Stability against breakup of a negative biexciton with hole masses 1.5 and 1 and electron masses 5, 5 and 3

Five point charges move in continuous three-dimensional space, with H = Σ pᵢ²/2mᵢ + Σᵢ<ⱼ qᵢqⱼ/rᵢⱼ and ħ = 1. Particles 1 to 5 have charges −1, −1, −1, +1, +1 and masses 5, 5, 3, 1.5, 1. E is the bottom of the spectrum, at zero total momentum, with identical particles symmetric in space. Labels such as 14 name groups of particles. Is there a bound state, and by how much?

All bounds are rounded outwards (lower ones down, upper ones up). Percentages come from the printed numbers and, except the first trial function's, are rounded down.

By the HVZ theorem the continuum starts at the lowest breakup into two fragments. A trial energy proves binding only against lower bounds on those. A fragment with no attraction counts as 0, and a pair with attraction −g/r and ν = 1/mᵢ + 1/mⱼ has −g²/(2ν). Triples are bounded below by a verified local energy (Barta) or by their pairs, and quadruples by a splitting into triples. Upper bounds come from Gaussians or from their own breakups. Rounded outwards:
14, 24: g = 1, ν = 13/15, energy [−0.57693, −0.57692]
15, 25: g = 1, ν = 1.2, energy [−0.41667, −0.41666]
34: g = 1, ν = 1, energy −0.5
35: g = 1, ν = 4/3, energy −0.375
124: [−0.61984, −0.61739], at least 7.0% below its pair 14
125: [−0.45247, −0.45077], at least 8.1% below its pair 15
134, 234: [−0.58727, −0.58383], at least 1.1% below its pair 14
135, 235: [−0.43132, −0.42895], at least 2.9% below its pair 15
145, 245: [−0.57788, −0.57692], not shown to be below its pair 14
345: [−0.50085, −0.50000], not shown to be below its pair 34
1234: [−0.85647, −0.61739]
1235: [−0.64376, −0.45077]
1245: [−1.20993, −1.04458]
1345, 2345: [−1.11999, −0.97830]

The breakups, up to symmetry, are:
fragments | their charges | energy
1245 + 3 | 0, −1 | [−1.20993, −1.04458]
135 + 24 | −1, 0 | [−1.00825, −1.00587]
134 + 25 | −1, 0 | [−1.00394, −1.00049]
124 + 35 | −1, 0 | [−0.99484, −0.99239]
1345 + 2 | 0, −1 | [−1.11999, −0.97830]
125 + 34 | −1, 0 | [−0.95247, −0.95077]
1234 + 5 | −2, +1 | [−0.85647, −0.61739]
145 + 23 | +1, −2 | [−0.57788, −0.57692]
345 + 12 | +1, −2 | [−0.50085, −0.50000]
1235 + 4 | −2, +1 | [−0.64376, −0.45077]
123 + 45 | −3, +2 | 0
The threshold is in [−1.20993, −1.04458].

A first trial function is exp(−Σ aᵢⱼrᵢⱼ²), with a₁₄ = a₂₄ = 0.16, a₁₅ = a₂₅ = 0.0013, a₃₄ = 0.0019, a₃₅ = 0.16 and the rest zero. Its kinetic energy is (3/2)Σaν ≈ (3/2)(2 × 0.16 × 13/15 + 2 × 0.0013 × 1.2 + 0.0019 × 1 + 0.16 × 4/3) ≈ 0.744. Each ⟨1/r⟩ is √(8/(πΩ)), where Ω is the pair's resistance in a network of conductances aᵢⱼ: Ω₁₂ = 12.40, Ω₁₃ = Ω₂₃ = 228.0, Ω₁₄ = Ω₂₄ = 6.214, Ω₁₅ = Ω₂₅ = 227.0, Ω₃₄ = 225.3, Ω₃₅ = 6.208, Ω₄₅ = 224.4. The potential energy is 0.4532 + 2 × 0.1057 − 2 × 0.6402 − 2 × 0.1059 − 0.1063 − 0.6405 + 0.1065 ≈ −1.468. The total, about −0.724, is 40% short of −1.20993.

Sums of such Gaussians, symmetrized and with every aᵢⱼ locally optimized as a random search adds terms, under a growing cap on their widths, give in ball arithmetic the upper bounds U. Margins are relative, and rounded down.
Gaussians | U | margin below −1.20993 | below −1.04458 (no proof) | seconds
1 | −0.848 | −30.0% | −18.9% | 0.05
4 | −0.988 | −18.4% | −5.42% | 0.4
12 | −1.033 | −14.7% | −1.11% | 1.1
35 | −1.07447 | −11.2% | 2.86% | 2.1
100 | −1.08450 | −10.4% | 3.82% | 5.7
300 | −1.08659 | −10.2% | 4.02% | 27

The best U is 0.042 below the fragments' own upper bound, but two upper bounds prove nothing. Binding stays unproved until 1245 + 3 and 1345 + 2 can be shown to lie above −1.08659. A separate splitting of H into triples gives E ≥ −1.7144, so the binding energy is at most 0.670.

In the last trial state (⟨1/r⟩ is rounded so as to raise the energy, and ⟨r⟩ is uncertified):
pairs | qᵢqⱼ | ⟨1/r⟩ | ⟨r⟩ | ⟨r⟩ of the pair alone
12 | +1 | 0.44754 | 2.75 | –
13, 23 | +1 | 0.36085 | 3.45 | –
14, 24 | −1 | 0.77549 | 2.10 | 1.30
15, 25 | −1 | 0.60545 | 2.50 | 1.80
34 | −1 | 0.52067 | 3.03 | 1.50
35 | −1 | 0.50984 | 3.00 | 2.00
45 | +1 | 0.45000 | 2.89 | –